Choosing moments to bound the energy of a C₁₂H₁₂ non-Kekulé diradical with one hexagon in the Hubbard model

The molecule is C₁₂H₁₂, with the SMILES [CH2]C(=C)C=C1C([CH2])=CC=CC1=C. Its 12 carbons, numbered in that order, have one π orbital each, and the 12 bonds are 1–2–3, 4–5–6–7, 8–9–10–11–12, 2–4, 5–11 and 6–8. The Hamiltonian is H = −t Σ hᵢⱼ + U Σ nᵢ↑nᵢ↓, where hᵢⱼ = Σσ (c†ᵢσ cⱼσ + h.c.) hops along a bond. Here t = 1 and U = 1.5, so energies are in units of t.

E₀ is the lowest energy of this finite lattice model with 12 π electrons. Which of 11 families of constraints raise a lower bound on it most?

Bounds are rounded outwards (lower ones down, upper ones up), and in the table of candidates, shares between 1.5% and 2% are rounded down. Unless stated otherwise, gaps and percentages come from the printed numbers.

The Hückel levels are ±2.309, ±1.759, ±1.414, ±1.183, ±0.416 and 0 (twice), so 12 free electrons leave an open shell, with two in the two orbitals at 0, at a total of −14.16. With the interaction, the best determinant found, which breaks spin symmetry with |n↑ − n↓| up to 0.67, gives E₀ ≤ −10.1097, and a Lanczos vector of spin 0 over 853,776 determinants gives E₀ ≤ −10.5078. Their difference, 0.3981, serves as the correlation energy.

A ground state makes the matrix ⟨A†B⟩ positive semidefinite for A, B in any list of operators, and has ⟨A†(Σnᵢ − 12)⟩ = 0, so the least ⟨H⟩ under these conditions is a lower bound. The first list has 1, cᵢσ, nᵢ, nᵢ↑nᵢ↓, cᵢ↑cᵢ↓, the spins Sᵢ and their adjoints. Averaging over spin rotations, particle–hole conjugation and the four permutations of the atoms that preserve H leaves 166 unknown moments, and the bound is −14.1637, which up to rounding is no better than dropping the interaction. No state has the optimal moments found. They make atom 2 empty, single and double with probabilities p₀ = 0.000, p₁ = 1.000 and p₂ = 0.000, for which Cauchy–Schwarz limits √(⟨h₁₂⟩² + ⟨h₂₃⟩² + ⟨h₂₄⟩²) to √(8p₁)(√p₀ + √p₂) = 0.00, yet they have √(1.277² + 1.277² + 0.846²) = 1.99.

At atom 2 the equations of motion are
  [c₂↑, H] = −c₁↑ − c₃↑ − c₄↑ + 1.5n₂↓c₂↑,
  [n₂↓c₂↑, H] = 1.5n₂↓c₂↑ − (n₂↓c₁↑ − S⁻₂c₁↓ + c†₁↓c₂↑c₂↓) − (n₂↓c₃↑ − S⁻₂c₃↓ + c†₃↓c₂↑c₂↓) − (n₂↓c₄↑ − S⁻₂c₄↓ + c†₄↓c₂↑c₂↓).
They suggest some of these 11 candidates, each taken together with adjoints, spin-rotated images and i ↔ j:
- Hubbard operators: nᵢ↓cᵢ↑ on the 12 atoms
- hops: Σσ c†ᵢσ cⱼσ on the 12 bonds
- singlet pairs: cᵢ↑cⱼ↓ − cᵢ↓cⱼ↑ on the 12 bonds
- spin-dressed electrons: Sᶻᵢcⱼ↑ + S⁻ᵢcⱼ↓ on the 12 bonds
- charge-dressed electrons: nᵢcⱼ↑ on the 12 bonds
- pair-dressed holes: c†ⱼ↓cᵢ↑cᵢ↓ on the 12 bonds
- spin twists: Sᵢ×Sⱼ on the 12 bonds
- distant spin dressings: Sᶻᵢcₖ↑ + S⁻ᵢcₖ↓ on the 16 pairs i, k two bonds apart
- three-site operators: the spin-½ parts of c†cc, one factor per atom, on the 16 connected triples
- two-site density matrices: ρ ⪰ 0 on the 12 bonds
- stationarity conditions: ⟨[H, A†B]⟩ = 0, true of any eigenstate, for A and B of the form cᵢ↑ or nᵢ↓cᵢ↑

Each round tries every candidate left. The table gives the share of the remaining gap that it closes, and the best is kept. A row ends when its family is kept, and too large means over 3500 moments. We stop after six rounds. Figures for sets whose bounds aren't printed use unrounded values.

candidate | round 1 | round 2 | round 3 | round 4 | round 5 | round 6
Hubbard operators | 85%
hops | 38% | 0% | 0% | 0.1% | 6% | 0.1%
singlet pairs | 40% | 0% | 0% | 0% | 7% | 1.5%
spin-dressed electrons | 0% | 58%
charge-dressed electrons | 54% | 15% | 9% | 6% | 21%
pair-dressed holes | 45% | 9% | 5% | 4% | 11% | too large
spin twists | 0% | 0% | 1.9% | 0.1% | 0% | 0%
distant spin dressings | 0% | 49% | 48%
three-site operators | 0% | 11% | 38% | 30%
two-site density matrices | 30% | 0% | 0% | 0% | 1% | 0.1%
stationarity conditions | 0% | 0% | 4% | 1% | 7% | 2%

round | added | moments | largest block | seconds for the kept set | E₀ ≥ | gap/correlation energy
1 | Hubbard operators | 214 | 16 | 0.1 | −11.0551 | 137%
2 | spin-dressed electrons | 376 | 30 | 0.2 | −10.7403 | 58%
3 | distant spin dressings | 747 | 47 | 0.7 | −10.6281 | 30%
4 | three-site operators | 2579 | 98 | 14 | −10.5924 | 21%
5 | charge-dressed electrons | 3154 | 112 | 21 | −10.5744 | 17%
6 | stationarity conditions | 3189 | 112 | 21 | −10.5729 | 16%

The spin-dressed electrons work together with the Hubbard operators: they raise the bound by under 0.001 in round 1, but by 0.3148 in round 2. Once the Hubbard operators are in, the gain from charge-dressed electrons falls from 1.989 to 0.081. Leaving one family out of the final set multiplies its gap by 3.5 (Hubbard operators), 2.0 (spin-dressed electrons), 1.65 (distant spin dressings), 1.72 (three-site operators), 1.21 (charge-dressed electrons) and 1.02 (stationarity conditions).

Here are some uncertified moments of the optima found, beside the symmetry-averaged trial state's. Spin correlations are left out where the energy needn't fix them yet.

moment | round 1 | round 2 | round 6 | trial state
⟨n₁↑n₁↓⟩ | 0.080 | 0.104 | 0.117 | 0.118
⟨n₂↑n₂↓⟩ | 0.193 | 0.197 | 0.203 | 0.205
⟨n₄↑n₄↓⟩ | 0.142 | 0.168 | 0.178 | 0.183
⟨n₅↑n₅↓⟩ | 0.172 | 0.191 | 0.200 | 0.202
⟨n₆↑n₆↓⟩ | 0.187 | 0.196 | 0.202 | 0.205
⟨h₁₂⟩ | 1.215 | 1.192 | 1.206 | 1.207
⟨h₂₄⟩ | 0.886 | 0.911 | 0.860 | 0.864
⟨h₄₅⟩ | 1.325 | 1.367 | 1.391 | 1.396
⟨h₅₆⟩ | 0.841 | 0.837 | 0.823 | 0.818
⟨h₆₇⟩ | 1.346 | 1.336 | 1.344 | 1.356
⟨S₁·S₂⟩ | – | −0.243 | −0.224 | −0.223
⟨S₂·S₄⟩ | – | −0.135 | −0.103 | −0.102
⟨S₄·S₅⟩ | – | −0.283 | −0.273 | −0.271
⟨S₅·S₆⟩ | – | −0.114 | −0.089 | −0.086

The mean occupations per one-electron orbital, each rounded on its own, are:

level | round 1 | round 2 | round 6 | trial state
−2.309 | 1.987 | 1.979 | 1.979 | 1.979
−1.759 | 1.978 | 1.968 | 1.968 | 1.969
−1.414 | 1.967 | 1.965 | 1.964 | 1.964
−1.183 | 1.953 | 1.958 | 1.960 | 1.960
−0.416 | 1.743 | 1.841 | 1.833 | 1.838
0.000 | 1.000 | 1.000 | 1.000 | 1.000
0.416 | 0.257 | 0.159 | 0.167 | 0.162
1.183 | 0.047 | 0.042 | 0.040 | 0.040
1.414 | 0.033 | 0.035 | 0.036 | 0.036
1.759 | 0.022 | 0.032 | 0.032 | 0.031
2.309 | 0.013 | 0.021 | 0.021 | 0.021

With the multipliers checked in interval arithmetic, the families kept give −10.5729 ≤ E₀ ≤ −10.5078. For other values of U, here is the bracket with the first list and Hubbard operators, and the share of it that one more family closes.

U | 1 | 2 | 4 | 8 | 16
E₀ ≤ | −11.605 | −9.523 | −6.586 | −3.777 | −1.968
E₀ ≥ | −11.961 | −10.254 | −7.809 | −5.070 | −2.848
hops | 0% | 0% | 0% | 0% | 0%
singlet pairs | 0% | 0% | 0% | 0% | 0%
spin-dressed electrons | 57% | 58% | 56% | 56% | 59%
charge-dressed electrons | 13% | 16% | 20% | 20% | 16%
pair-dressed holes | 9% | 8% | 7% | 5% | 2%
spin twists | 0% | 0% | 0% | 0% | 0%
distant spin dressings | 54% | 45% | 32% | 21% | 11%
three-site operators | 10% | 12% | 13% | 10% | 5%
two-site density matrices | 0% | 0% | 0% | 0% | 0%
stationarity conditions | 0% | 0% | 0% | 0% | 0%